A ladder of bounds on the lowest ¹Σ⁺, ³Σ⁺ and ³Π levels of OHe⁸⁺ at R = 1.25 bohr

Two electrons move in the continuum around fixed nuclei: O and He are a distance R apart, where R = 1.25. In atomic units Ĥ = h₁ + h₂ + 1/r₁₂, with h = −∇²/2 − 8/r_O − 2/r_He. Energies omit the nuclear repulsion, 16/1.25 = 12.8. The point group is C∞v, of whose rotations about the z axis only multiples of 45° are used to sort the states. In each of the sectors ¹Σ⁺ (totally symmetric), ³Σ⁺ and ³Π (transforming like x), the levels are E₀ ≤ E₁ ≤ …, with each multiplet counted once. Enclose E₀.

Bounds are rounded outwards (lower ones and ρ down, upper ones up). Percentage gaps come from the printed numbers.

The simplest bound unites the centres. With the hydrogen-like g_A = −∇²/2 − 10/r_A, h = (4/5)g_O + (1/5)g_He, so dropping the repulsion and filling each g's shells gives at least −100 for singlets (1s²) and −62.5 for triplets (1s 2s). The states of h below −4.1 are counted by the eigenvalues above 1 of its Birman–Schwinger kernel. Expanding that in 1300 Sturmians, with a bound on the rest, shows that eigenvalue number 15 is at most 0.936, so there are only 14: 6×σ + 3×π + δ. Gaussian orbitals |i⟩ approximate those, and 6×σ + 3×π + δ more, marked °, allow for correlation. Bounds on their residuals prove h ≥ Σ eᵢ|i⟩⟨i| − 4.1(1 − P), where P projects on all 28. These are the main ones used below, with their radius about the centre of charge, their mean inverse distance from each kind of centre (which shows where they sit) and their e:

orbital | √⟨r²⟩ | ⟨1/r_O⟩ | ⟨1/r_He⟩ | e
1σ | 0.330 | 8.00 | 0.80 | −33.605
2σ | 0.683 | 1.82 | 1.36 | −10.365
1π | 0.709 | 2.02 | 0.78 | −9.527
3σ | 0.890 | 2.04 | 0.61 | −9.216
4σ | 1.1 | 1.16 | 2.20 | −6.985
2π | 1.3 | 0.96 | 0.97 | −5.298
5σ | 1.5 | 0.91 | 0.74 | −4.904
3π | 1.6 | 0.94 | 0.53 | −4.573
4π° | 1.2 | 1.65 | 0.68 | −1.813

¹Σ⁺ has 12·13/2 (σ⊗σ) + 6·7/2 (π⊗π) + 2·3/2 (δ⊗δ) = 102 configurations. ³Σ⁺ has 12·11/2 (σ⊗σ) + 6·5/2 (π⊗π) + 2·1/2 (δ⊗δ) = 82 configurations. ³Π has 12·6 (σ⊗π) + 6·2 (π⊗δ) = 84 configurations. Without repulsion a configuration has its bare energy, the sum of its e. A state with an electron outside P is only known to lie above −33.605 − 4.1 = −37.705, a ceiling on every bound from these orbitals. Bazley's projection restores part of the repulsion: by Cauchy–Schwarz, 1/r₁₂ is at least the operator that is (Q r₁₂ Q)⁻¹ on a set Q of configurations and 0 elsewhere, so that replacement lowers every level.

Alone in Q, a configuration is lifted by 1/⟨r₁₂⟩, which is less than its true ⟨1/r₁₂⟩, while the others stay at their bare energies. The lowest few are:

sector | configuration | bare | ⟨r₁₂⟩ | bare + 1/⟨r₁₂⟩ | ⟨1/r₁₂⟩
¹Σ⁺ | (1σ)² | −33.605 − 33.605 = −67.210 | 0.2734 | −63.55 | 5.00
¹Σ⁺ | 1σ 2σ | −33.605 − 10.365 = −43.970 | 0.7597 | −42.65 | 1.81
¹Σ⁺ | 1σ 3σ | −33.605 − 9.216 = −42.821 | 0.7052 | −41.40 | 1.98
¹Σ⁺ | 1σ 4σ | −33.605 − 6.985 = −40.590 | 1.211 | −39.76 | 1.15
³Σ⁺ | 1σ 2σ | −33.605 − 10.365 = −43.970 | 0.7807 | −42.69 | 1.56
³Σ⁺ | 1σ 3σ | −33.605 − 9.216 = −42.821 | 0.7262 | −41.44 | 1.65
³Σ⁺ | 1σ 4σ | −33.605 − 6.985 = −40.590 | 1.219 | −39.77 | 1.05
³Σ⁺ | 1σ 5σ | −33.605 − 4.904 = −38.509 | 1.434 | −37.81 | 0.855
³Π | 1σ 1π | −33.605 − 9.527 = −43.132 | 0.6672 | −41.63 | 1.82
³Π | 1σ 2π | −33.605 − 5.298 = −38.903 | 1.282 | −38.12 | 0.941
³Π | 1σ 3π | −33.605 − 4.573 = −38.178 | 1.431 | −37.48 | 0.891
³Π | 1σ 4π° | −33.605 − 1.813 = −35.418 | 1.041 | −34.46 | 1.52

With Q made of all configurations of the lowest orbitals (10 s in all), each sector's first two levels are bounded as follows:

orbitals | size of Q in ¹Σ⁺ | E₀ ≥ | E₁ ≥ | size of Q in ³Σ⁺ | E₀ ≥ | E₁ ≥ | size of Q in ³Π | E₀ ≥ | E₁ ≥
1 | 1 | −63.553 | −43.970 | 0 | −43.970 | −42.821 | 0 | −43.132 | −38.903
2 | 3 | −63.514 | −42.821 | 1 | −42.821 | −42.690 | 0 | −43.132 | −38.903
4 | 4 | −63.506 | −42.821 | 1 | −42.821 | −42.690 | 2 | −41.630 | −38.903
5 | 7 | −63.443 | −42.628 | 3 | −42.686 | −41.429 | 3 | −41.624 | −38.903
8 | 13 | −63.425 | −42.557 | 7 | −42.627 | −41.425 | 8 | −41.602 | −38.178
14 | 28 | −63.399 | −42.531 | 18 | −42.607 | −41.375 | 21 | −41.560 | −38.103
20 | 66 | −63.256 | −42.453 | 51 | −42.552 | −41.291 | 44 | −41.477 | −38.058
28 | 102 | −62.704 | −42.360 | 82 | −42.509 | −41.234 | 84 | −41.403 | −38.018

For a normalized ψ of K symmetrized correlated Gaussians, λ = ⟨Ĥ⟩ is an upper bound and r = (Ĥ − λ)ψ is the residual. If λ < ρ ≤ E₁, then (Ĥ − E₀)(Ĥ − ρ) ≥ 0, which gives Temple's E₀ ≥ λ − ‖r‖²/(ρ − λ). Even with half its kinetic energy, h is certified to stay above −69. So with T the electrons' kinetic energy and any s > 0, Ĥ + c ≥ (T + s)/2 for c = 138 + s/2. Dividing the product by Ĥ + c discounts the residual's short wavelengths, and gives the weighted bound E₀ ≥ λ − μ(ρ + c)/(ρ − λ) for a certified μ ≥ 2⟨r|(T + s)⁻¹|r⟩. Both norms are rounded up far enough to cover the rounding of λ.

¹Σ⁺ has ρ = −42.36, s = 50 and c = 163:

K | λ | ‖r‖² | μ | Temple's bound | weighted bound | seconds
1 | −56.542 | 2340 | 10.1 | −221.6 | −142.459 | 0.04
2 | −61.009 | 2050 | 2.79 | −171.0 | −79.058 | 0.06
4 | −62.038 | 1400 | 0.716 | −133.2 | −66.428 | 0.1
8 | −62.334 | 460 | 0.0630 | −85.4 | −62.715 | 0.3
16 | −62.3571 | 197 | 0.00423 | −72.21 | −62.3827 | 0.7
32 | −62.35879 | 69.8 | 0.000228 | −65.85 | −62.36017 | 1.5
64 | −62.3588834 | 25.0 | 9.75×10⁻⁶ | −63.61 | −62.3589423 | 3.3

In the last row ρ − λ = 19.9988834, so the weighted bound subtracts 9.75×10⁻⁶·120.64/19.9988834 ≤ 0.0000589.

³Σ⁺ has ρ = −41.24, s = 50 and c = 163:

K | λ | ‖r‖² | μ | Temple's bound | weighted bound | seconds
4 | −42.083 | 578 | 0.233 | −727.8 | −75.737 | 0.1
8 | −42.316 | 571 | 0.251 | −573.0 | −70.720 | 0.3
16 | −42.459 | 349 | 0.0642 | −328.8 | −48.872 | 0.7
32 | −42.491 | 136 | 0.00808 | −151.3 | −43.278 | 1.4
64 | −42.4948 | 48.1 | 0.000679 | −80.9 | −42.5607 | 3.5
128 | −42.49509 | 24.5 | 7.30×10⁻⁵ | −62.1 | −42.50218 | 9.4
256 | −42.49511 | 19.9 | 2.17×10⁻⁵ | −58.4 | −42.49722 | 36

In the last row ρ − λ = 1.25511, so the weighted bound subtracts 2.17×10⁻⁵·121.76/1.25511 ≤ 0.00211.

³Π has ρ = −38.02, s = 50 and c = 163 (its Gaussians also reach ³Φ, which Bazley's bound puts above −37.705):

K | λ | ‖r‖² | μ | Temple's bound | weighted bound | seconds
2 | −40.008 | 1160 | 2.06 | −623.6 | −169.515 | 0.08
4 | −41.036 | 836 | 0.616 | −318.3 | −66.563 | 0.2
8 | −41.335 | 460 | 0.0989 | −180.1 | −45.064 | 0.4
16 | −41.377 | 145 | 0.0101 | −84.6 | −41.754 | 0.9
32 | −41.3831 | 71.2 | 0.000967 | −62.6 | −41.4191 | 2.1
64 | −41.38349 | 30.6 | 0.000166 | −50.49 | −41.38966 | 5.0
128 | −41.38354 | 20.1 | 5.31×10⁻⁵ | −47.36 | −41.38552 | 14

In the last row ρ − λ = 3.36354, so the weighted bound subtracts 5.31×10⁻⁵·124.98/3.36354 ≤ 0.00198.

Here are the lower bounds together. In brackets is each one's gap to the best upper bound, relative to the ionization energy (the ion's ground energy, from a separate trial function, less this level's upper bound: −33.601 + 62.358 = 28.757 for ¹Σ⁺, −33.601 + 42.495 = 8.894 for ³Σ⁺, −33.601 + 41.383 = 7.782 for ³Π).

method | ¹Σ⁺ | ³Σ⁺ | ³Π
united centres | −100 (131%) | −62.5 (225%) | −62.5 (271%)
bare | −67.210 (17%) | −43.970 (17%) | −43.132 (22%)
Bazley, one configuration | −63.553 (4.2%) | −42.821 (3.7%) | −41.634 (3.2%)
Bazley, 28 orbitals | −62.704 (1.2%) | −42.509 (0.16%) | −41.403 (0.25%)
Temple | −63.61 (4.4%) | −58.4 (179%) | −47.36 (77%)
weighted | −62.3589423 (0.00020%) | −42.49722 (0.024%) | −41.38552 (0.025%)
E₀ ∈ | [−62.3589423, −62.3588834] | [−42.49722, −42.49511] | [−41.38552, −41.38354]

³Σ⁺ − ¹Σ⁺ is in [19.8616634, 19.8638323], and the first row whose bound on ³Σ⁺ proves that order is "bare". ³Π − ¹Σ⁺ is in [20.9733634, 20.9754023], and the first row whose bound on ³Π proves that order is "bare". Adding 12.8 for the centres puts ¹Σ⁺ above −49.559, at least 9.538 above separated ground-state O⁶⁺ + He²⁺ (at most −(8 − 5/16)² ≤ −59.097, by a screened 1s² trial function). Adding 12.8 for the centres puts ³Σ⁺ above −29.698, at least 4.302 above separated ground-state O⁷⁺ + He⁺ (−32 − 2 = −34). The lowest triplet is ³Σ⁺, as the same methods give ³Π ≥ −41.38552 and at least −37.705 in every other sector. The last trial functions have these means, which are not bounds (Σ runs over the electrons, and equivalent centres are averaged):

state | kinetic energy | r₁₂ | 1/r₁₂ | Σ1/r_O | Σ1/r_He
¹Σ⁺ | 59.149 | 0.290 | 4.687 | 15.374 | 1.602
³Σ⁺ | 37.436 | 0.873 | 1.383 | 9.587 | 2.311
³Π | 38.436 | 0.729 | 1.669 | 9.792 | 1.574